Sharing the kinetic energy among the terms of the potential −1/r + 4r + 4r^(3/2) + r² in two dimensions

In the continuum in two dimensions, H = −∇² + V(r) (ħ = 1, mass ½), with V(r) = −1/r + 4r + 4r^(3/2) + r². Bound the lowest level E for |m| = 1, |m| = 2 and |m| = 4 by splitting H into four one-term problems. Errors, in brackets, are relative to the kinetic energy.

Bounds are rounded outwards (lower ones down, upper ones up), and the scaled levels ε are rounded down. Errors come from the printed numbers.

Give each term a share x of T = −∇². The lowest level of a sum is at least the sum of the lowest levels, which by scaling are ε/x for −1/r, 4^(2/3) x^(1/3) ε for 4r, 4^(4/7) x^(3/7) ε for 4r^(3/2) and √x ε for r². Each ε is the level for coefficients of unit size. It depends on λ, where the centrifugal term is (λ² − ¼)/r². For −1/r, ε = −1/(1 + 2λ)². For r², ε = 2 + 2λ. Validated node counts bound ε from below in the other cases. The best shares make ⟨T⟩ equal in the pieces' own ground states. Next, λ²/r² can have its own shares y, so that a piece's kinetic part is proportional to x(−d²/dr² − 1/(4r²)) + yλ²/r², and its own λ is λ√(y/x). The best y make the pieces agree on ⟨1/r²⟩ too. Moments are uncertified, as is a piece's slack, which is its energy in the true state minus its lowest level. Errors are measured from the middle of the true level's interval.

For |m| = 1, λ = 1, and the true level has 10.93946 < E < 10.93947, ⟨T⟩ ≈ 5.40 and ⟨1/r²⟩ ≈ 2.89. With ε = −1/9, 2.87209, 3.49335 and 4, equal shares give −0.444 + 4.559 + 4.258 + 2.000, or E ≥ 10.37 (11%), and ⟨T⟩ ≈ 1.78, 6.08, 7.30 and 4.00. Shares 0.143, 0.298, 0.422 and 0.137 give −0.7770 + 4.8340 + 5.3296 + 1.4805, or E ≥ 10.867 (1.3%), with ⟨T⟩ ≈ 5.43, 5.41, 5.41 and 5.40, and ⟨1/r²⟩ ≈ 3.62, 2.87, 2.78 and 2.70. With both kinds of share:
term | x | y | own λ | ε | level | ⟨1/r²⟩ | share of slack
−1/r | 0.067 | 0.201 | 1.7321 | −0.0501802 | −0.7490 | 2.89 | 77%
4r | 0.31 | 0.292 | 0.97053 | 2.84202 | 4.8468 | 2.90 | 4%
4r^(3/2) | 0.463 | 0.388 | 0.91543 | 3.3627 | 5.3383 | 2.90 | 6%
r² | 0.16 | 0.119 | 0.86241 | 3.72481 | 1.4899 | 2.90 | 13%
This sums to E ≥ 10.926 (0.25%), so y removes 81% of the error. The radial function r exp(−½(r/b)²) has ⟨H⟩ ≈ 2/b² − 0.886227/b + 5.31736b + 6.43344b^(3/2) + 2b². At b = 0.609 that is 5.3926 − 1.4552 + 3.2383 + 3.0575 + 0.7418, so E ≤ 10.975 (0.66%). The radial function r exp(−½(r/b)^1.7) has ⟨H⟩ ≈ 1.4194323/b² − 0.765375/b + 6.29112b + 8.33505b^(3/2) + 2.84867b². At b = 0.513 that is 5.39362 − 1.49196 + 3.22734 + 3.06256 + 0.74968, so E ≤ 10.9413 (0.034%).

For |m| = 2, λ = 2, and the true level has 16.2772326 < E < 16.2772327, ⟨T⟩ ≈ 7.29 and ⟨1/r²⟩ ≈ 1.26. With ε = −0.04, 3.8175, 4.98674 and 6, equal shares give −0.160 + 6.060 + 6.079 + 3.000, or E ≥ 14.97 (18%), and ⟨T⟩ ≈ 0.640, 8.08, 10.4 and 6.00. Shares 0.074, 0.291, 0.466 and 0.169 give −0.54054 + 6.37456 + 7.93836 + 2.46658, or E ≥ 16.238 (0.54%), with ⟨T⟩ ≈ 7.30, 7.30, 7.30 and 7.30, and ⟨1/r²⟩ ≈ 1.46, 1.27, 1.24 and 1.22. With both kinds of share:
term | x | y | own λ | ε | level | ⟨1/r²⟩
−1/r | 0.028 | 0.0918 | 3.6214 | −0.0147184 | −0.52566 | 1.26
4r | 0.28 | 0.296 | 2.0563 | 3.86721 | 6.37515 | 1.26
4r^(3/2) | 0.492 | 0.4542 | 1.9216 | 4.87264 | 7.93933 | 1.26
r² | 0.2 | 0.158 | 1.7776 | 5.55527 | 2.48439 | 1.26
This sums to E ≥ 16.2732 (0.055%), so y removes 90% of the error. The radial function r² exp(−½(r/b)^1.8) has ⟨H⟩ ≈ 2.32856776/b² − 0.5923496/b + 7.5267812b + 10.692046b^(3/2) + 3.8774371b². At b = 0.565 that is 7.2944405 − 1.0484064 + 4.2526314 + 4.5408117 + 1.2377749, so E ≤ 16.277253 (0.00028%).

For |m| = 4, λ = 4, and the true level has 25.69171 < E < 25.69172, ⟨T⟩ ≈ 11.0 and ⟨1/r²⟩ ≈ 0.559. With ε = −1/81, 5.42902, 7.78024 and 10, equal shares give −0.05 + 8.62 + 9.48 + 5.00, or E ≥ 23.0 (24%), and ⟨T⟩ ≈ 0.198, 11.5, 16.3 and 10.0. Shares 0.0335, 0.266, 0.4945 and 0.206 give −0.3685 + 8.7981 + 12.7044 + 4.5387, or E ≥ 25.672 (0.18%), with ⟨T⟩ ≈ 11.0, 11.0, 11.0 and 11.0, and ⟨1/r²⟩ ≈ 0.611, 0.566, 0.557 and 0.551. With both kinds of share:
term | x | y | own λ | ε | level | ⟨1/r²⟩
−1/r | 0.011 | 0.0379 | 7.4248 | −0.00398077 | −0.36189 | 0.559
4r | 0.24 | 0.272 | 4.2583 | 5.61928 | 8.79949 | 0.559
4r^(3/2) | 0.509 | 0.4901 | 3.9250 | 7.67891 | 12.69526 | 0.560
r² | 0.24 | 0.2 | 3.6515 | 9.30296 | 4.55750 | 0.559
This sums to E ≥ 25.6903 (0.013%), so y removes 93% of the error. The radial function r⁴ exp(−½(r/b)^1.8) has ⟨H⟩ ≈ 3.6872/b² − 0.419131/b + 10.14358b + 16.4949b^(3/2) + 6.794025b². At b = 0.579 that is 10.99865 − 0.72389 + 5.87313 + 7.26721 + 2.27764, so E ≤ 25.6928 (0.0099%).